A two-dimensional exciton with Rashba coupling in both bands

In effective atomic units, H = ½p² + 1.5(σ_xp_y − σ_yp_x) + 0.75(τ_xp_y − τ_yp_x) − 1/r describes the relative motion at zero total momentum, with Pauli matrices σ and τ for the two carriers and no exchange. Enclose E, the lowest level with J_z = L_z + (σ_z + τ_z)/2 = 1, in the 2D continuum.

Bounds, including intermediate ones, are rounded outwards (lower ones down, upper ones up), and each ε up to which W ≥ 0 is proved is rounded down. Gaps and percentages come from the printed numbers.

Without the attraction, H₀ has the lowest band ½p² − √((2.25p_y)² + (2.25p_x)²). Its minimum is at |p| = 2.25, where the energy is E₀ = −2.25²/2 = −81/32.

Absorbing the coupling into a matrix gauge field costs at most (5.0625 + 5.0625)/2, so the diamagnetic inequality gives E ≥ −2 − 5.0625 = −7.0625. Giving 0.235p² to the attraction puts its lowest level in this sector, n = 1/2, at −2/0.47. Then the band of H₀ − 0.235p² starts at −2.25²/1.06 ≥ −4.776. Together, E ≥ −9.032. From above, the trial function e^(−λr) with n, m, spin = 1/2, 0, ↑↑ has ⟨H⟩ = 0.5λ² − 2λ, and λ = 2 gives E ≤ −2.

To prove E ≥ ε, show that H − ε has no negative eigenvalue. For a share t of the kinetic energy, write H − ε = [t(p² + λ²)/2 − 1/r] + W. The bracket is diagonal in the Sturmians, which are Coulomb functions with the common exponent λ and ⟨1/r⟩ = 1. Its entries are tλn − 1, with n = radial nodes + |m| + ½, so only the first few are negative. If W ≥ 0, then W ≥ WP(PWP)⁻¹PW for any projector P (Aronszajn), and with P on a few Sturmians that leaves a finite matrix. For one function φ, with w = ⟨s, Wφ⟩ on each Sturmian s, the determinant changes sign, so that one negative eigenvalue is lifted, if ⟨φ, Wφ⟩ + Σw²/(tλn − 1) < 0. Sturmians left out of a table have w = 0.

Take t = 0.33, λ = 3.5 and ε = −5.89. Then the band of H₀ − 0.165p² starts at −2.25²/1.34 ≥ −3.77799. That is at least ε + tλ²/2 = −3.86875, so W ≥ 0. For the single Sturmian φ with n, m, spin = 1/2, 0, ↑↑,
  Wφ = [1.1725/r − 0.235 + 1.5(σ_xp_y − σ_yp_x) + 0.75(τ_xp_y − τ_yp_x)]φ.
The table has each operator's element between s and φ at λ = 1. By scaling, w is their sum with the weights −0.235/3.5 ≈ −0.067143, 1.5 and 0.75, plus 1.1725 for s = φ.
s (n, m, spin) | overlap | σ_xp_y − σ_yp_x | τ_xp_y − τ_yp_x | w | tλn − 1 | w²/(tλn − 1)
1/2, 0, ↑↑ | 1/2 | 0 | 0 | 1.139 | −0.4225 | −3.071
3/2, 0, ↑↑ | −1/2 | 0 | 0 | 0.03357 | 0.7325 | 0.0015
3/2, 1, ↑↓ | 0 | 0 | √2/2 | 0.5303 | 0.7325 | 0.3839
3/2, 1, ↓↑ | 0 | √2/2 | 0 | 1.061 | 0.7325 | 1.537
The last column and ⟨φ, Wφ⟩ = 1.139 add up to −0.0096 < 0. That lifts the bracket's only negative entry, so E ≥ −5.89.

A mixture φ = Σ c·s does better, at t = 0.3, λ = 3 and ε = −5.15. Then the band of H₀ − 0.15p² starts at −2.25²/1.4 = −405/112. That covers ε + tλ²/2 = −3.8. With ⟨X⟩ for ⟨s, Xφ⟩ at λ = 3,
  w = ⟨s, Wφ⟩ = 2.1·n·c + 0.65⟨1⟩ + 1.5⟨σ_xp_y − σ_yp_x⟩ + 0.75⟨τ_xp_y − τ_yp_x⟩.
s (n, m, spin) | c | ⟨1⟩ | ⟨σ_xp_y − σ_yp_x⟩ | ⟨τ_xp_y − τ_yp_x⟩ | w | tλn − 1 | w²/(tλn − 1)
1/2, 0, ↑↑ | 15 | 2.500 | −3.536 | −2.121 | 10.48 | −0.55 | −199.7
3/2, 0, ↑↑ | 0 | −2.167 | 0 | 0 | −1.409 | 0.35 | 5.672
3/2, 1, ↑↓ | −3 | −1.5000 | 3.4641 | 11.314 | 3.257 | 0.35 | 30.31
3/2, 1, ↓↑ | −5 | −2.5000 | 11.314 | 3.4641 | 2.194 | 0.35 | 13.75
5/2, 0, ↑↑ | −1 | −0.8333 | 3.536 | 2.121 | 1.103 | 1.25 | 0.97
5/2, 1, ↑↓ | 0 | 0.8660 | 0 | 0 | 0.5629 | 1.25 | 0.25
5/2, 1, ↓↑ | 0 | 1.4434 | 0 | 0 | 0.9382 | 1.25 | 0.70
5/2, 2, ↓↓ | 2 | 1.6667 | −5.1962 | −8.6603 | −2.706 | 1.25 | 5.858
7/2, 0, ↑↑ | 0 | 0.5000 | 0 | 0 | 0.3250 | 2.15 | 0.049
7/2, 1, ↑↓ | 0 | 0 | −1.414 | −1.732 | −3.420 | 2.15 | 5.440
7/2, 1, ↓↑ | 0 | 0 | −1.732 | −1.414 | −3.659 | 2.15 | 6.227
7/2, 2, ↓↓ | 0 | −0.7454 | 0 | 0 | −0.4845 | 2.15 | 0.11
Here Σ cw = 129.9 and the last column sums to −130.4. Their total is negative, so E ≥ −5.15.

Now P takes all Sturmians with n ≤ N. The upper bound is Rayleigh–Ritz's in the same shells, with its own λ, and both are checked in interval arithmetic.
N | functions | λ | t | lower | upper | gap/binding | seconds, given λ
1/2 | 1 | 3.5 | 0.33 | −5.88 | −2.0 | 1.6 | 0.008
3/2 | 4 | 3 | 0.316 | −5.14 | −4.07 | 0.45 | 0.009
5/2 | 8 | 3 | 0.3 | −4.971 | −4.823 | 0.062 | 0.008
9/2 | 16 | 3 | 0.295 | −4.9238 | −4.9170 | 0.0028 | 0.01
13/2 | 24 | 3 | 0.295 | −4.921622 | −4.92134 | 1.2e-4 | 0.01
19/2 | 36 | 3 | 0.295 | −4.9215317 | −4.9215293 | 1.0e-6 | 0.01
The binding energy obeys 2.3902793 ≤ E₀ − E ≤ 2.3902817, and relative gaps use its lower end. The earlier lower bounds fall short of the best upper one by 90% (diamagnetic inequality), 172% (shared kinetic energy), 41% (one-function projection) and 9.6% (mixture).

Perturbation theory from −2 adds −2.8125 (|m| = 1) at second order. Its total, −4.813, is above the best upper bound by 4.5% of the binding energy.

At N = 13/2 and λ = 3, a small t leaves more Sturmians with tλn < 1, and a large t makes W ≥ 0 fail sooner:
t | 1/(tλ) | W ≥ 0 is proved up to ε = | lower
0.03 | 11.1 | −2.745 | none found
0.07 | 4.76 | −3.037 | −4.9256
0.2 | 1.67 | −4.065 | −4.92195
0.295 | 1.13 | −4.918 | −4.921622
0.58 | 0.575 | −8.637 | −8.64

The best Ritz function's moments (uncertified), with the first trial's in brackets, are ⟨1/r⟩ ≈ 4.03 (4.00), ⟨r⟩ ≈ 0.478 (0.500), ⟨σ_xp_y − σ_yp_x⟩ ≈ −2.67 (0), ⟨τ_xp_y − τ_yp_x⟩ ≈ −2.42 (0), ⟨σ_z⟩ ≈ 0.336 (1.00) and ⟨σ·τ⟩ ≈ 0.976 (1.00). The weights of abs(m) = 0, 1 and 2 are 0.5278, 0.3722 and 0.1000.

Other levels, bounded the same way:
sector | level | lower | upper | level − E ≥ | ≤
J_z = 0, even mirror parity | 1 | −5.7359 | −5.7358 | −0.8144 | −0.8142
J_z = 0, odd mirror parity | 1 | −2.5186 | −2.5185 | 2.4029 | 2.4031
J_z = 2 | 1 | −3.3701 | −3.3700 | 1.5514 | 1.5516

The sector's lowest level of H + g(σ_xp_y − σ_yp_x) is concave in g, and its slope is the mean ⟨σ_xp_y − σ_yp_x⟩. So the chords between lower bounds at ±g and E ≤ −4.9215293 enclose that mean.
g | lower at g | lower at −g | mean ≥ | ≤
0.4 | −6.0717845 | −3.9442625 | −2.88 | −2.44
0.04 | −5.0290058 | −4.8157769 | −2.687 | −2.643
0.005 | −4.9348724 | −4.9082182 | −2.6687 | −2.6622